Casimir bounds for a Heisenberg magnet on a graph of eight sites and nine bonds

Site i has spin sᵢ and spin vector Sᵢ (ħ = 1). Enclose the lowest eigenvalue E₀ of
  (a) H = 2S₁·S₂ + 5S₂·S₃ + 5S₂·S₄ + 4S₃·S₅ + 2S₄·S₅ + 4S₄·S₆ + 5S₅·S₇ + 5S₆·S₇ + 2S₇·S₈, with all spins 1
  (b) H = S₁·S₂ + 2S₂·S₃ + S₂·S₄ + 4S₃·S₅ + S₄·S₅ + 4S₄·S₆ + S₅·S₇ + 2S₆·S₇ + S₇·S₈, with spin 1 on sites 1 and 8; 3/2 on sites 2 and 7; 2 on sites 3, 4, 5 and 6
  (c) H = S₁·S₂ + S₂·S₃ + S₂·S₄ + S₃·S₅ + S₄·S₅ + S₄·S₆ + S₅·S₇ + S₆·S₇ + S₇·S₈, with all spins 1/2

Bounds are rounded outwards (lower ones down, upper ones up). Percentages come from the rounded numbers as printed.

(a) Giving each term its own lowest eigenvalue, E₀ ≥ −68. Larger blocks can do better, and the addition of angular momenta solves some of them.

If the spins of two groups of sites add up to p ≥ q, the scalar product of their spin vectors is at least −q(p + 1). Allowing stars (a site with some of its neighbours), write H as the sum of the left sides in
  2S₂·(S₁ + S₃ + S₄) ≥ −2·1·4 = −8
  3S₃·(S₂ + S₅) ≥ −3·1·3 = −9
  2S₄·(S₂ + S₆) ≥ −2·1·3 = −6
  S₄·(S₂ + S₅ + S₆) ≥ −1·4 = −4
  S₅·(S₃ + S₄ + S₇) ≥ −4
  S₆·(S₄ + S₇) ≥ −1·3 = −3
  2S₇·(S₅ + S₆) ≥ −6
  2S₇·(S₅ + S₆ + S₈) ≥ −8
The shared terms add up: 2 + 3 = 5 for S₂·S₃; 2 + 2 + 1 = 5 for S₂·S₄; 3 + 1 = 4 for S₃·S₅; 2 + 1 + 1 = 4 for S₄·S₆; 1 + 1 = 2 for S₄·S₅; 1 + 2 + 2 = 5 for S₅·S₇, S₆·S₇. So E₀ ≥ −48. Allowing bipartite blocks (two groups with every bond between them) gains nothing.

For an upper bound, take the state with
  S₂ + S₅ + S₆ + S₈ (spin 4) and S₁ + S₃ + S₄ + S₇ (spin 4) coupled to spin 0, with scalar product −20
In a group of sites at its largest spin p, Sᵢ acts as sᵢ/p times the group's spin, and an inner bond gives sᵢsⱼ. This gives ⟨H⟩ = 2·(−5/4) + 5·(−5/4) + 5·(−5/4) + 4·(−5/4) + 2·(−5/4) + 4·(−5/4) + 5·(−5/4) + 5·(−5/4) + 2·(−5/4) = −85/2 = −42.5.

Hence −48 ≤ E₀ ≤ −42.5, a gap of 13% of the trial energy's depth below the spectrum's mean (at 0). Numerically (uncertified) E₀ ≈ −45.1215, so the lower bound has 52% of the slack.

(b) Term by term, E₀ ≥ −86.

Allowing stars, write H as the sum of the left sides in
  S₁·S₂ ≥ −1·(5/2) = −5/2
  S₃·S₅ ≥ −2·3 = −6
  S₄·S₆ ≥ −6
  S₇·S₈ ≥ −5/2
  2S₃·(S₂ + S₅) ≥ −2·2·(9/2) = −18
  S₄·(S₂ + S₆) ≥ −2·(9/2) = −9
  S₅·(S₃ + S₄ + S₇) ≥ −2·(13/2) = −13
  2S₆·(S₄ + S₇) ≥ −18
Here 1 + 2 + 1 = 4 for S₃·S₅; 1 + 1 + 2 = 4 for S₄·S₆. So E₀ ≥ −75. Allowing bipartite blocks gains nothing.

For an upper bound, take the state with
  S₃ and S₂ + S₅ (spin 7/2) coupled to spin 3/2 up, with scalar product −9 and ⟨S₂ᶻ⟩ = 81/70, ⟨S₃ᶻ⟩ = −6/5, ⟨S₅ᶻ⟩ = 54/35
  S₄ + S₇ (spin 7/2) and S₆ coupled to spin 3/2 down, with scalar product −9 and ⟨S₄ᶻ⟩ = −54/35, ⟨S₆ᶻ⟩ = 6/5, ⟨S₇ᶻ⟩ = −81/70
  S₁ᶻ = −1, S₈ᶻ = 1
The moments follow from a rule: if spins p and q are coupled to total spin S with Sᶻ = S, the first has the mean z component [S(S+1) + p(p+1) − q(q+1)]/(2S + 2). A bond between separate factors of the state gives ⟨Sᵢᶻ⟩⟨Sⱼᶻ⟩. This gives ⟨H⟩ = (−1)·(81/70) + 2·(−27/7) + (81/70)·(−54/35) + 4·(−36/7) + (−54/35)·(54/35) + 4·(−36/7) + (54/35)·(−81/70) + 2·(−27/7) − 81/70 = −3177/49 ≤ −64.8367.

Hence −75 ≤ E₀ ≤ −64.8367, a gap of 16% of the trial energy's depth below the spectrum's mean (at 0).

(c) Term by term, E₀ ≥ −27/4.

Allowing stars, write H as the sum of the left sides in
  S₁·S₂ ≥ −(1/2)·(3/2) = −3/4
  S₃·(S₂ + S₅) ≥ −(1/2)·2 = −1
  S₄·(S₂ + S₅ + S₆) ≥ −(1/2)·(5/2) = −5/4
  S₇·(S₅ + S₆ + S₈) ≥ −5/4
So E₀ ≥ −17/4 = −4.25. Allowing bipartite blocks gains nothing.

For an upper bound, take 5a − 3b − 2c − 2d, where a = (1,2)(3,5)(4,6)(7,8), b = (1,2)(3,8)(4,5)(6,7), c = (1,2)(3,6)(4,8)(5,7), d = (1,5)(2,3)(4,6)(7,8) are products of singlets (↑↓ − ↓↑)/√2. Between two of them, Sᵢ·Sⱼ is −3/4 or 3/4 times the overlap if their bonds link i to j in an odd or even number of steps, and otherwise 0. So
  ⟨a|H|a⟩ = (3/4)(−1 − 1 − 1 − 1) = −3
  ⟨a|b⟩ = −1/4, ⟨a|H|b⟩ = (−3/16)(−1 − 1 − 1 − 1 − 1 − 1 − 1) = 21/16
  ⟨a|c⟩ = −1/4, ⟨a|H|c⟩ = (−3/16)(−1 − 1 − 1 − 1 − 1 − 1 − 1) = 21/16
  ⟨a|d⟩ = −1/2, ⟨a|H|d⟩ = (−3/8)(−1 − 1 − 1 − 1 − 1) = 15/8
  ⟨b|H|b⟩ = (3/4)(−1 − 1 − 1) = −9/4
  ⟨b|c⟩ = 1/4, ⟨b|H|c⟩ = (3/16)(−1 − 1 − 1 − 1 − 1 − 1 − 1) = −21/16
  ⟨b|d⟩ = 1/8, ⟨b|H|d⟩ = (3/32)(−1 − 1 − 1 − 1 − 1 − 1 − 1 − 1 − 1) = −27/32
  ⟨c|H|c⟩ = (3/4)(−1 − 1) = −3/2
  ⟨c|d⟩ = 1/8, ⟨c|H|d⟩ = (3/32)(−1 − 1 − 1 − 1 − 1 − 1 − 1 − 1 − 1) = −27/32
  ⟨d|H|d⟩ = (3/4)(−1 − 1 − 1) = −9/4
and ⟨H⟩ = [25·(−3) − 30·(21/16) − 20·(21/16) − 20·(15/8) + 9·(−9/4) + 12·(−21/16) + 12·(−27/32) + 4·(−3/2) + 8·(−27/32) + 4·(−9/4)]/[25 − 30·(−1/4) − 20·(−1/4) − 20·(−1/2) + 9 + 12·(1/4) + 12·(1/8) + 4 + 8·(1/8) + 4] = −123/35 ≤ −3.5142.

Hence −4.25 ≤ E₀ ≤ −3.5142, a gap of 21% of the trial energy's depth below the spectrum's mean (at 0). Numerically E₀ ≈ −3.7511, so the lower bound has 68% of the slack.